BH₄⁸⁺ as a regular pentagon: a two-sided bound from Temple's inequality, with the next level bounded by Sturmians

An electron moves around these fixed nuclei, with positions (x, y, z) in bohr:
  1: charge 5 at (0.008, 0, 0)
  2: charge 1 at (−0.133, 0.194, 0)
  3: charge 1 at (−0.361, 0.12, 0)
  4: charge 1 at (−0.361, −0.12, 0)
  5: charge 1 at (−0.133, −0.194, 0)
E is the ground-state energy. In atomic units, without the constant repulsion between the nuclei, H = −∇²/2 + V, where V is the sum over the nuclei of −(charge)/(distance from the nucleus). Write Δ for ∇².
A variational calculation with many Gaussians gives E ≈ −24.993 (computed). It guides the search, but the proof does not rely on it. The task is to bound E from both sides, without a basis set. Proved bounds are rounded outwards at each step, and the window comes from the printed bounds.

Let E₁ be the next level among states that are even in y and z, as the lowest one is. On these states (H − E)(H − E₁) ≥ 0, as no level lies between. For a trial state with mean ⟨H⟩ < E₁ and variance σ² = ⟨H²⟩ − ⟨H⟩², that gives
  ⟨H⟩ − σ²/(E₁ − ⟨H⟩) ≤ E ≤ ⟨H⟩ (Temple's inequality).
E₁ may be replaced by a proved lower bound that is still above ⟨H⟩, but not by a variational estimate, which is too high. So first bound E₁ from below.

Let T = (k² − ∇²)/2. By the Birman–Schwinger principle, H has as many levels below −k²/2 as −kT⁻¹V has eigenvalues above k. For one nucleus of charge Z, that operator's eigenvalues are Z/n, and its eigenfunctions are the Sturmians of shell n, which are hydrogen-like orbitals that all have the exponent k. Keep the shells n ≤ N on each nucleus, and raise its other eigenvalues to Z/(N + 1). In the inner product ⟨f|T|g⟩, that gives
  −kT⁻¹V ≤ C + F,
where the number C is the sum of Z/(N + 1) over the nuclei, and F is the sum of Z(1/n − 1/(N + 1)) times the projection on each shell that is kept. F has finite rank, so its eigenvalues are those of a small matrix of the Sturmians' overlaps. These are polynomials times exponentials, such as (1 + kR) exp(−kR) for two 1s Sturmians a distance R apart. If C plus F's second largest eigenvalue on these states is at most k, then E₁ ≥ −k²/2. Each step tries one more shell on each group of nuclei, up to N = 3, and keeps the best if it gains enough. Here are the smallest such k, rounded up, as shells are added, where N is listed for the groups of nuclei {1}, {2, 5} and {3, 4}:
  N | size of the matrix | C | k | F's two largest eigenvalues | −k²/2, rounded down
  1, 1, 1 | 3 | 4.500 | 5.16 | 3.234, 0.657 | −13.4
  2, 1, 1 | 5 | 3.667 | 5.04 | 4.086, 1.368 | −12.8
  1, 2, 1 | 6 | 4.167 | 5.03 | 3.559, 0.857 | −12.7 (kept)
  1, 1, 2 | 6 | 4.167 | 5.04 | 3.517, 0.867 | −12.8
One more step, not shown, raises the bound by less than 5% of its distance from the computed E, so it is not kept. At k = 5.03, the condition was verified in interval arithmetic, which proves E₁ ≥ −12.7.

Terms that are alike share a coefficient, and are written as sums:
  Σ is over all the nuclei
  Σ_A is over nucleus 1
  Σ_C is over nuclei 3 and 4
  Σ_K is over the pairs (1, 2) and (1, 5), 0.24 apart
  Σ_L is over the pairs (2, 3) and (5, 4), 0.24 apart
  Σ_M is over the pair (3, 4), 0.24 apart
Inside a sum, a is the electron's distance from the first nucleus and b from the second. So |∇a| = 1 and Δa = 2/a, and c = ∇a·∇b is the cosine of the angle between the directions to the two nuclei. Also r² = x² + y² + z².

Now take ψ = P, with P a combination of Slater-like functions, so that Hψ = VP − ΔP/2. The variance is the mean square of Hψ/ψ − ⟨H⟩, the deviation of the local energy. The tables of regions show where that is large, but do not steer the search. Each round scans a fixed list of functions, with exponents and constants sized from the variational calculation, skipping any that are nearly combinations of those in use. Of the candidates that do not raise ⟨H⟩ too far, it keeps the one that gives the least σ². The others shown are sampled afterwards, favouring a low σ² or ⟨H⟩ but leaving out near-ties with the one kept. These rounds are only computed, and the last state is then treated rigorously.

Using the computed E, draw an exponent at random near 0.9√(−2E), and round it. Start with equal orbitals on all the nuclei, P = Σ(exp(−6a)).
Then ⟨H⟩ ≈ −21.6 and σ² ≈ 190. Temple's correction is about 190/8.9 ≈ 21.

Round 1. The variance comes from these regions:
  region | probability | share of σ² | mean deviation there
  within 0.1 of nucleus 1 | 3% | 16% | −29
  within 0.1 of nucleus 2 or 5 | 6% | 29% | 17
  within 0.1 of nucleus 3 or 4 | 6% | 36% | 23
  in between | 82% | 19% | −2
  over 0.5 from every nucleus | 3% | under 0.5% | 0.2
Some of the candidates have these Laplacians:
  f = Σ_L(ab exp(−3a − 3b)), Δf = Σ_L((2a/b + 2b/a − 6a(2 + c) − 6b(2 + c) + 2c + 18ab(1 + c)) exp(−3a − 3b)).
  f = Σ_L((b² − a²) exp(−10b)), Δf = Σ_L((20a²/b − 60b − 100a² + 40ac + 100b²) exp(−10b)).
  f = Σ_K(exp(−4.8a − 1.2b)), Δf = Σ_K((−9.6/a − 2.4/b + 1.44(17 + 8c)) exp(−4.8a − 1.2b)).
  f = Σ_L(exp(−6a − 3b)), Δf = Σ_L((−12/a − 6/b + 45 + 36c) exp(−6a − 3b)).
  f = Σ_M(exp(−3a − 3b)/(a + b)), Δf = Σ_M((−6/(a(a + b)) − 6/(b(a + b)) + 18(1 + c)/(a + b) − 2/(a(a + b)²) − 2/(b(a + b)²) + 12(1 + c)/(a + b)² + 4(1 + c)/(a + b)³) exp(−3a − 3b)).
With the coefficients that minimize σ² for each of the 90 candidates, the results include:
  function | its coefficient | ⟨H⟩ | σ²
  Σ_L(ab exp(−3a − 3b)) | 22 | −19.23 | 79.5
  Σ_L((b² − a²) exp(−10b)) | 6.4 | −22.26 | 149
  Σ_K(exp(−4.8a − 1.2b)) | 18 | −24.86 | 4.31
  Σ_L(exp(−6a − 3b)) | −1.3 | −21.88 | 143
  Σ_M(exp(−3a − 3b)/(a + b)) | −0.21 | −22.14 | 163
Keep Σ_K(exp(−4.8a − 1.2b)). Rounded, P = Σ(exp(−6a)) + 20 Σ_K(exp(−4.8a − 1.2b)).
Then ⟨H⟩ ≈ −24.85 and σ² ≈ 4.3. Temple's correction is about 4.3/12 ≈ 0.36.

Round 2. The variance comes from these regions:
  region | probability | share of σ² | mean deviation there
  within 0.1 of nucleus 1 | 9% | 23% | −1.7
  within 0.1 of nucleus 2 or 5 | 4% | 3% | −0.1
  within 0.1 of nucleus 3 or 4 | 1% | 9% | −5
  in between | 82% | 57% | 0.1
  over 0.5 from every nucleus | 4% | 8% | 3.2
Some of the candidates have these Laplacians:
  f = Σ_L(exp(−3a − 3b)), Δf = Σ_L((−6/a − 6/b + 18 + 18c) exp(−3a − 3b)).
  f = Σ_K(b² exp(−6a)), Δf = Σ_K((6 − 12b²/a + 36b² − 24bc) exp(−6a)).
  f = Σ_A(a exp(−6a)), Δf = Σ_A((2/a − 24 + 36a) exp(−6a)).
  f = Σ_K(ab exp(−5a − 5b)), Δf = Σ_K((2a/b + 2b/a − 10a(2 + c) − 10b(2 + c) + 2c + 50ab(1 + c)) exp(−5a − 5b)).
  f = Σ_A(exp(−6a)/(0.5 + a)), Δf = Σ_A((−12/(a(0.5 + a)) + 36/(0.5 + a) − 2/(a(0.5 + a)²) + 12/(0.5 + a)² + 2/(0.5 + a)³) exp(−6a)).
With the coefficients that minimize σ² for each of the 89 candidates, the results include:
  function | its coefficient | ⟨H⟩ | σ²
  Σ_L(exp(−3a − 3b)) | 3.0 | −24.87 | 4.11
  Σ_K(b² exp(−6a)) | −7.8 | −24.94 | 3.32
  Σ_A(a exp(−6a)) | −6.9 | −24.91 | 2.79
  Σ_K(ab exp(−5a − 5b)) | −22 | −24.87 | 3.92
  Σ_A(exp(−6a)/(0.5 + a)) | 1.1 | −24.88 | 3.17
Keep Σ_A(a exp(−6a)). Rounded, P = Σ(exp(−6a)) + 16 Σ_K(exp(−4.8a − 1.2b)) − 7 Σ_A(a exp(−6a)).
Then ⟨H⟩ ≈ −24.91 and σ² ≈ 2.8. Temple's correction is about 2.8/12 ≈ 0.23.

Round 3. The variance comes from these regions:
  region | probability | share of σ² | mean deviation there
  within 0.1 of nucleus 1 | 9% | 3% | 0.6
  within 0.1 of nucleus 2 or 5 | 5% | 13% | 0.9
  within 0.1 of nucleus 3 or 4 | 1% | 9% | −3.4
  in between | 82% | 70% | −0.1
  over 0.5 from every nucleus | 3% | 5% | 2.2
Some of the candidates have these Laplacians:
  f = r² exp(−6√(0.2 + r²)), Δf = (6 + 36r⁴/(0.2 + r²) + 6r⁴/((0.2 + r²)√(0.2 + r²)) − 42r²/√(0.2 + r²)) exp(−6√(0.2 + r²)).
  f = Σ_M(exp(−3a − 6b) + exp(−6a − 3b)), Δf = Σ_M((−6/a − 12/b + 45 + 36c) exp(−3a − 6b) + (−12/a − 6/b + 45 + 36c) exp(−6a − 3b)).
  f = Σ_L((a − b)² exp(−3a − 3b)), Δf = Σ_L((4(a − b)/a − 6(a − b)²/a − 4(a − b)/b − 6(a − b)²/b + 4(1 − c) + 18(1 + c)(a − b)²) exp(−3a − 3b)).
  f = z² exp(−6√(0.2 + r²))/(0.2 + r²), Δf = (2/(0.2 + r²) − 42z²/((0.2 + r²)√(0.2 + r²)) − 14z²/(0.2 + r²)² + 36r²z²/(0.2 + r²)² + 30r²z²/((0.2 + r²)²√(0.2 + r²)) + 8r²z²/(0.2 + r²)³) exp(−6√(0.2 + r²)).
With the coefficients that minimize σ² for each of the 88 candidates, the results include:
  function | its coefficient | ⟨H⟩ | σ²
  r² exp(−6√(0.2 + r²)) | −19 | −24.926 | 2.57
  Σ_M(exp(−3a − 6b) + exp(−6a − 3b)) | 0.84 | −24.919 | 2.52
  Σ_L((a − b)² exp(−3a − 3b)) | −10 | −24.955 | 1.46
  z² exp(−6√(0.2 + r²))/(0.2 + r²) | −8.1 | −24.916 | 2.73
  Σ_L(exp(−3a − 3b)) | −18 | −24.963 | 1.40
Keep Σ_L(exp(−3a − 3b)). Rounded, P = Σ(exp(−6a)) − 80 Σ_K(exp(−4.8a − 1.2b)) + 50 Σ_A(a exp(−6a)) − 18 Σ_L(exp(−3a − 3b)).
Then ⟨H⟩ ≈ −24.96 and σ² ≈ 1.4. Temple's correction is about 1.4/12 ≈ 0.12.

Round 4. The variance comes from these regions:
  region | probability | share of σ² | mean deviation there
  within 0.1 of nucleus 1 | 9% | 4% | 0.3
  within 0.1 of nucleus 2 or 5 | 5% | 8% | 1.0
  within 0.1 of nucleus 3 or 4 | 1% | 13% | −2.2
  in between | 82% | 69% | −0.1
  over 0.5 from every nucleus | 3% | 6% | 1.7
Some of the candidates have these Laplacians:
  f = exp(−6√(0.2 + r²)), Δf = (36r²/(0.2 + r²) + 6r²/((0.2 + r²)√(0.2 + r²)) − 18/√(0.2 + r²)) exp(−6√(0.2 + r²)).
  f = Σ_L(exp(−3a − 3b)/(a + b)), Δf = Σ_L((−6/(a(a + b)) − 6/(b(a + b)) + 18(1 + c)/(a + b) − 2/(a(a + b)²) − 2/(b(a + b)²) + 12(1 + c)/(a + b)² + 4(1 + c)/(a + b)³) exp(−3a − 3b)).
  f = Σ_K(a exp(−6b)), Δf = Σ_K((2/a − 12a/b + 36a − 12c) exp(−6b)).
  f = Σ_K((a + b)² exp(−3a − 3b)), Δf = Σ_K((4(a + b)/a − 6(a + b)²/a + 4(a + b)/b − 6(a + b)²/b + 4(1 + c) − 24(1 + c)(a + b) + 18(1 + c)(a + b)²) exp(−3a − 3b)).
  f = Σ_A(exp(−6a)/(0.2 + a)), Δf = Σ_A((−12/(a(0.2 + a)) + 36/(0.2 + a) − 2/(a(0.2 + a)²) + 12/(0.2 + a)² + 2/(0.2 + a)³) exp(−6a)).
With the coefficients that minimize σ² for each of the 86 candidates, the results include:
  function | its coefficient | ⟨H⟩ | σ²
  Σ_M(exp(−3a − 6b) + exp(−6a − 3b)) | −1.4 | −24.973 | 0.904
  Σ_M(exp(−6b)/(0.5 + a) + exp(−6a)/(0.5 + b)) | −0.63 | −24.971 | 1.01
  exp(−6√(0.2 + r²)) | no gain (meaning under about 1%)
  Σ_L(exp(−3a − 3b)/(a + b)) | 0.67 | −24.963 | 1.34
  Σ_K(a exp(−6b)) | 25 | −24.978 | 1.01
  Σ_K((a + b)² exp(−3a − 3b)) | 5.5 | −24.974 | 1.22
  Σ_A(exp(−6a)/(0.2 + a)) | 0.50 | −24.968 | 1.36
Keep Σ_M(exp(−3a − 6b) + exp(−6a − 3b)). Rounded, P = Σ(exp(−6a)) − 27 Σ_K(exp(−4.8a − 1.2b)) + 16 Σ_A(a exp(−6a)) − 6.6 Σ_L(exp(−3a − 3b)) − 1.4 Σ_M(exp(−3a − 6b) + exp(−6a − 3b)).
Then ⟨H⟩ ≈ −24.972 and σ² ≈ 0.91. Temple's correction is about 0.91/12 ≈ 0.076.

Round 5. The variance comes from these regions:
  region | probability | share of σ² | mean deviation there
  within 0.1 of nucleus 1 | 9% | 6% | 0.3
  within 0.1 of nucleus 2 or 5 | 5% | 6% | −0.1
  within 0.1 of nucleus 3 or 4 | 1% | 3% | 0.5
  in between | 82% | 76% | −0.1
  over 0.5 from every nucleus | 3% | 9% | 1.7
Some of the candidates have these Laplacians:
  f = Σ_K((a − b) exp(−6a)), Δf = Σ_K((2/a − 2/b − 24 + 12b/a + 36a − 36b + 12c) exp(−6a)).
  f = Σ_A(exp(−10a)), Δf = Σ_A((100 − 20/a) exp(−10a)).
  f = Σ_K(ab exp(−3a − 3b)), Δf = Σ_K((2a/b + 2b/a − 6a(2 + c) − 6b(2 + c) + 2c + 18ab(1 + c)) exp(−3a − 3b)).
  f = Σ_C(a exp(−10a)), Δf = Σ_C((2/a − 40 + 100a) exp(−10a)).
  f = Σ_A(exp(−20a)), Δf = Σ_A((400 − 40/a) exp(−20a)).
  f = exp(−10√(0.2 + r²)), Δf = (100r²/(0.2 + r²) + 10r²/((0.2 + r²)√(0.2 + r²)) − 30/√(0.2 + r²)) exp(−10√(0.2 + r²)).
With the coefficients that minimize σ² for each of the 85 candidates, the results include:
  function | its coefficient | ⟨H⟩ | σ²
  Σ_K((a − b) exp(−6a)) | −1.8 | −24.981 | 0.819
  Σ_A(exp(−10a)) | 1.8 | −24.982 | 0.789
  Σ_K(b² exp(−6a)) | 5.9 | −24.985 | 0.711
  Σ_K(ab exp(−3a − 3b)) | 7.4 | −24.982 | 0.700
  Σ_C(a exp(−10a)) | −1.2 | −24.974 | 0.893
  Σ_A(exp(−20a)) | 0.25 | −24.977 | 0.879
  exp(−10√(0.2 + r²)) | −170 | −24.983 | 0.672
Keep exp(−10√(0.2 + r²)). Rounded, P = Σ(exp(−6a)) − 30 Σ_K(exp(−4.8a − 1.2b)) + 28 Σ_A(a exp(−6a)) − 7.3 Σ_L(exp(−3a − 3b)) − 1.5 Σ_M(exp(−3a − 6b) + exp(−6a − 3b)) − 170 exp(−10√(0.2 + r²)).
Then ⟨H⟩ ≈ −24.982 and σ² ≈ 0.68. Temple's correction is about 0.68/12 ≈ 0.057.
One more round still finds a gain, but only five rounds were planned, so stop here.

For the last state kept, integration with interval arithmetic on boxes, with separate bounds at the nuclei and far away, gives −24.9858 ≤ ⟨H⟩ ≤ −24.9772 and σ² ≤ 0.684. Temple's correction is at most 0.684/12.2 ≤ 0.0561, which proves −25.0419 ≤ E ≤ −24.9772, a window of 0.065.